Heat-bath dynamics of sequences of 4 letters with forbidden neighbours

Each site of an infinite chain holds one of a, b, c, d. There may be no string ad, bc, cb, cd, da or dc. A configuration's weight has a factor 3 for each a. At rate 1 each site is redrawn given all the others. Bound the generator's gap Δ in equilibrium.

All bounds are rounded outwards (lower ones down, upper ones up). The percentage width comes from the printed bounds, as does the percentage after “at least”, which is rounded down.

Minus the generator is H = Σhᵢ, with projectors hᵢ = 1 − (conditional average over site i). In each context, with a dot for that site, the odds of a:b:c:d are
3:1:1:0 in a·a
3:1:0:0 in a·b b·a
3:0:1:0 in a·c c·a c·c
3:1:0:1 in b·b
0:1:0:1 in b·d d·b d·d
Elsewhere its value is forced.
The moves connect all fillings of 3 or more sites, so only constants are invariant.

H² is H plus anticommutators, and only nearby ones can be negative. They obey {hᵢ,hⱼ} ≥ −c(hᵢ + hⱼ), with c the largest canonical correlation below 1 between the two sites, given the rest. The leading cases, one for each nonzero value:
context | joint weights | c²
a··a | [[9,3,3,0], [3,1,0,0], [3,0,1,0], [0,0,0,0]] | (400x − 9)(16x − 1) = 0, x = 1/16
a··b | [[9,3,0,0], [3,1,0,1], [3,0,0,0], [0,0,0,0]] | 400x² − 83x + 3 = 0, x = 0.161
a··c | [[9,0,3,0], [3,0,0,0], [3,0,1,0], [0,0,0,0]] | 1/20
a··d | [[0,3,0,0], [0,1,0,1], [0,0,0,0], [0,0,0,0]] | 3²/(3·2·4·1) = 3/8
b··b | [[9,3,0,0], [3,1,0,1], [0,0,0,0], [0,1,0,1]] | 1600x² − 564x + 9 = 0, x = 0.336
b··d | [[0,3,0,0], [0,1,0,1], [0,0,0,0], [0,1,0,1]] | 3/10
So c ≤ 0.613: H² ≥ (1 − 2c)H has coefficient −0.226 and fails.

The transfer matrix on a, b, c, d is [[3,1,1,0], [3,1,0,1], [3,0,1,0], [0,1,0,1]]. From x⁴ − 6x³ + 5x² + 6x − 3 = 0 its top eigenvalue is 4.690, with left vector (1, 0.2925, 0.2710, 0.07925) and right (1, 0.8774, 0.8129, 0.2377). Unrounded, these give P(aa) = 0.42763, P(ab) = 0.12506, P(ac) = 0.11588, P(ba) = 0.12506, P(bb) = 0.03658, P(bd) = 0.00991, P(ca) = 0.11588, P(cc) = 0.03140, P(db) = 0.00991, P(dd) = 0.00269.

Upper bounds. A test function Σₓe^(ikx)uₓ gives Δ ≤ f/S, its Dirichlet form over its variance, per site. Below, [w] is 1 where the string w occurs and 0 elsewhere. For u = [d] at k = 0, f sums probability × rate × |change|² over one direction of each move that contributes: b(d→a)b 0.007798 × 3/5 × 1; b(d→b)b 0.007798 × 1/5 × 1; b(d→b)d 0.002113 × 1/2 × 1; d(d→b) 0.002686 × 1/2 × 1. S is the Fourier sum of the covariances at all distances, and both come from unrounded values. The best few distinct bounds from each length of string, with k the best multiple of π/2 or π/3 for each u:
u | mean | covariance at distance 0, 1, … | k | S | f | Δ ≤
[b] | 0.172 | 0.142, 0.00715, 0.00956 | 0 | 0.18310 | 0.12157 | 0.664
[d] | 0.0126 | 0.0124, 0.00253, 0.000987 | 0 | 0.02053 | 0.008638 | 0.421
[b] − [c] | 0.0243 | 0.318, 0.0674, 0.0218 | 0 | 0.5210 | 0.2731 | 0.525
[c] − [d] | 0.135 | 0.142, 0.0159, 0.00979 | 0 | 0.2022 | 0.1237 | 0.612
[bd] | 0.00991 | 0.00981, −0.0000982, 0.000352 | 0 | 0.01065 | 0.006525 | 0.613
[dd] | 0.00269 | 0.00268, 0.000565, 0.000115 | 0 | 0.0041771 | 0.0032583 | 0.781
Optimizing u on 2, 3, 4, 5 sites (6, 16, 42, 110 parameters, 0.1 s) gives Δ ≤ 0.314, 0.292, 0.288, 0.287 at k = 0.

Lower bounds. Let εₘ be the least nonzero level of m consecutive terms with the worst fixed boundary. Terms more than 1 apart commute, so their products are ≥ 0, and ‖h‖ ≤ 1. Squaring the block and adding its translates, as Knabe did, then gives Δ ≥ (mεₘ − 1)/(m − 1). Gosset and Mozgunov's weights j(m + 1 − j) on the terms give (28/27)(ε₆ − 3/28) at m = 6. A semidefinite program also finds a γ for which H² − γH splits into positive m-term pieces and positive distant products, so Δ ≥ γ.
m | largest matrix | εₘ ≥ | that boundary | Knabe | Gosset–Mozgunov | unknowns in the program | γ | seconds
2 | 7 | 0.3876 | a…d | none | none | 14 | fails (≈ −0.18) | 0.04
3 | 18 | 0.3066 | b…d | none | 0.00916 | 136 | 0.169 | 0.1
4 | 46 | 0.2627 | d…d | 0.0169 | 0.0746 | 1038 | 0.237 | 0.8
5 | 119 | 0.2267 | d…d | 0.0333 | 0.0917 | 7392 | 0.270 | 81
6 | 309 | 0.2190 | d…d | 0.0628 | 0.116 | – | not run | 0.3

So 0.270 ≤ Δ ≤ 0.287, a width of 5.9% of the upper bound. The level ε₆ ≤ 0.2191, with 6, 19, 25, 25, 19, 6% of its energy on successive terms, lies at least 18% below Δ: the ends put it inside the bulk gap.